Free fermions in disguise: an open chain of five spins with multi-spin terms

Each site has a spin ½ with Pauli matrices X, Y, Z, and a string is a product of these. Enclose the lowest eigenvalue E₀ of
  (a) H = −2X₁ − 2Z₁X₂ − Z₁Z₂X₃ − Z₃X₄ − 2Z₃Z₄X₅
  (b) H = −2X₁ − 2Z₁X₂ − Z₁Z₂X₃ − Z₃X₄ − Z₃Z₄X₅
  (c) H = −2X₁ − 2Z₁X₂ − 2Z₁Z₂X₃ − 2Z₃X₄ − Z₃Z₄X₅
  (d) H = −2X₁ − Z₁X₂ − Z₁Z₂X₃ − Z₃X₄ − Z₃Z₄X₅

Bounds, including intermediate ones, are rounded outwards (lower ones down, upper ones up). Percentages come from the rounded numbers as printed.

(a) A sum Σ aP of mutually anticommuting strings squares to Σ a², so it is at least −√(Σ a²). Splitting the terms into such groups,
  −2X₁ − 2Z₁X₂ − Z₁Z₂X₃ ≥ −√(4 + 4 + 1) = −3
  −Z₃X₄ − 2Z₃Z₄X₅ ≥ −√(1 + 4) = −√5
and E₀ ≥ −3 − √5 ≥ −5.2361.

Among earlier terms, the j-th anticommutes with just those from number k on, where k = 1, 1, 3, 3 for j = 2 to 5. As k never falls, the anticommutation graph is a unit interval graph, with no claw and no chordless cycle beyond triangles. By the theorem of Fendley and of Elman, Chapman and Flammia, the levels are then all the sums Σ ±ε, where the 1/ε² are the roots of Q(u), the sum over commuting subsets of terms of Π(−u·coefficient²). Let Qⱼ be Q for the first j terms. A subset either omits the j-th term or omits its neighbours. From Q₀ = 1,
  Q₁ = Q₀ − 4uQ₀ = 1 − 4u
  Q₂ = Q₁ − 4uQ₀ = 1 − 8u
  Q₃ = Q₂ − uQ₀ = 1 − 9u
  Q₄ = Q₃ − uQ₂ = 1 − 10u + 8u²
  Q₅ = Q₄ − 4uQ₂ = 1 − 14u + 40u²
So x = ε² is a root of x² − 14x + 40 = (x − 10)(x − 4):
  ε² = 10, so ε = √10
  ε² = 4, so ε = 2

Hence E₀ = −2 − √10 ≈ −5.1623, with a gap of at least 4 to the next distinct level. Numerically (uncertified) E₀ ≈ −5.1623, so the first bound was 1.4% too low.

(b) Grouping the terms,
  −2X₁ − 2Z₁X₂ − Z₁Z₂X₃ ≥ −√(4 + 4 + 1) = −3
  −Z₃X₄ − Z₃Z₄X₅ ≥ −√(1 + 1) = −√2
and E₀ ≥ −3 − √2 ≥ −4.4143.

From Q₀ = 1,
  Q₁ = Q₀ − 4uQ₀ = 1 − 4u
  Q₂ = Q₁ − 4uQ₀ = 1 − 8u
  Q₃ = Q₂ − uQ₀ = 1 − 9u
  Q₄ = Q₃ − uQ₂ = 1 − 10u + 8u²
  Q₅ = Q₄ − uQ₂ = 1 − 11u + 16u²
So x = ε² is a root of x² − 11x + 16:
  ε² = 11/2 − √57/2, so 1.313 < ε < 1.314
  ε² = 11/2 + √57/2, so 3.045 < ε < 3.046

Hence E₀ ≥ −1.314 − 3.046 = −4.36 and E₀ ≤ −4.358, with a gap of at least 2.626 to the next distinct level. Numerically E₀ ≈ −4.3589, so the first bound was 1.3% too low.

(c) Grouping the terms,
  −2X₁ − 2Z₁X₂ − 2Z₁Z₂X₃ ≥ −√(4 + 4 + 4) = −2√3
  −2Z₃X₄ − Z₃Z₄X₅ ≥ −√(4 + 1) = −√5
and E₀ ≥ −2√3 − √5 ≥ −5.7002.

From Q₀ = 1,
  Q₁ = Q₀ − 4uQ₀ = 1 − 4u
  Q₂ = Q₁ − 4uQ₀ = 1 − 8u
  Q₃ = Q₂ − 4uQ₀ = 1 − 12u
  Q₄ = Q₃ − 4uQ₂ = 1 − 16u + 32u²
  Q₅ = Q₄ − uQ₂ = 1 − 17u + 40u²
So x = ε² is a root of x² − 17x + 40:
  ε² = 17/2 − √129/2, so 1.679 < ε < 1.68
  ε² = 17/2 + √129/2, so 3.765 < ε < 3.766

Hence E₀ ≥ −1.68 − 3.766 = −5.446 and E₀ ≤ −5.444, with a gap of at least 3.358 to the next distinct level. Numerically E₀ ≈ −5.4451, so the first bound was 4.7% too low.

(d) Grouping the terms,
  −2X₁ − Z₁X₂ − Z₁Z₂X₃ ≥ −√(4 + 1 + 1) = −√6
  −Z₃X₄ − Z₃Z₄X₅ ≥ −√(1 + 1) = −√2
and E₀ ≥ −√2 − √6 ≥ −3.8638.

From Q₀ = 1,
  Q₁ = Q₀ − 4uQ₀ = 1 − 4u
  Q₂ = Q₁ − uQ₀ = 1 − 5u
  Q₃ = Q₂ − uQ₀ = 1 − 6u
  Q₄ = Q₃ − uQ₂ = 1 − 7u + 5u²
  Q₅ = Q₄ − uQ₂ = 1 − 8u + 10u²
So x = ε² is a root of x² − 8x + 10:
  ε² = 4 − √6, so 1.245 < ε < 1.246
  ε² = 4 + √6, so 2.539 < ε < 2.54

Hence E₀ ≥ −1.246 − 2.54 = −3.786 and E₀ ≤ −3.784, with a gap of at least 2.49 to the next distinct level. Numerically E₀ ≈ −3.7848, so the first bound was 2.1% too low.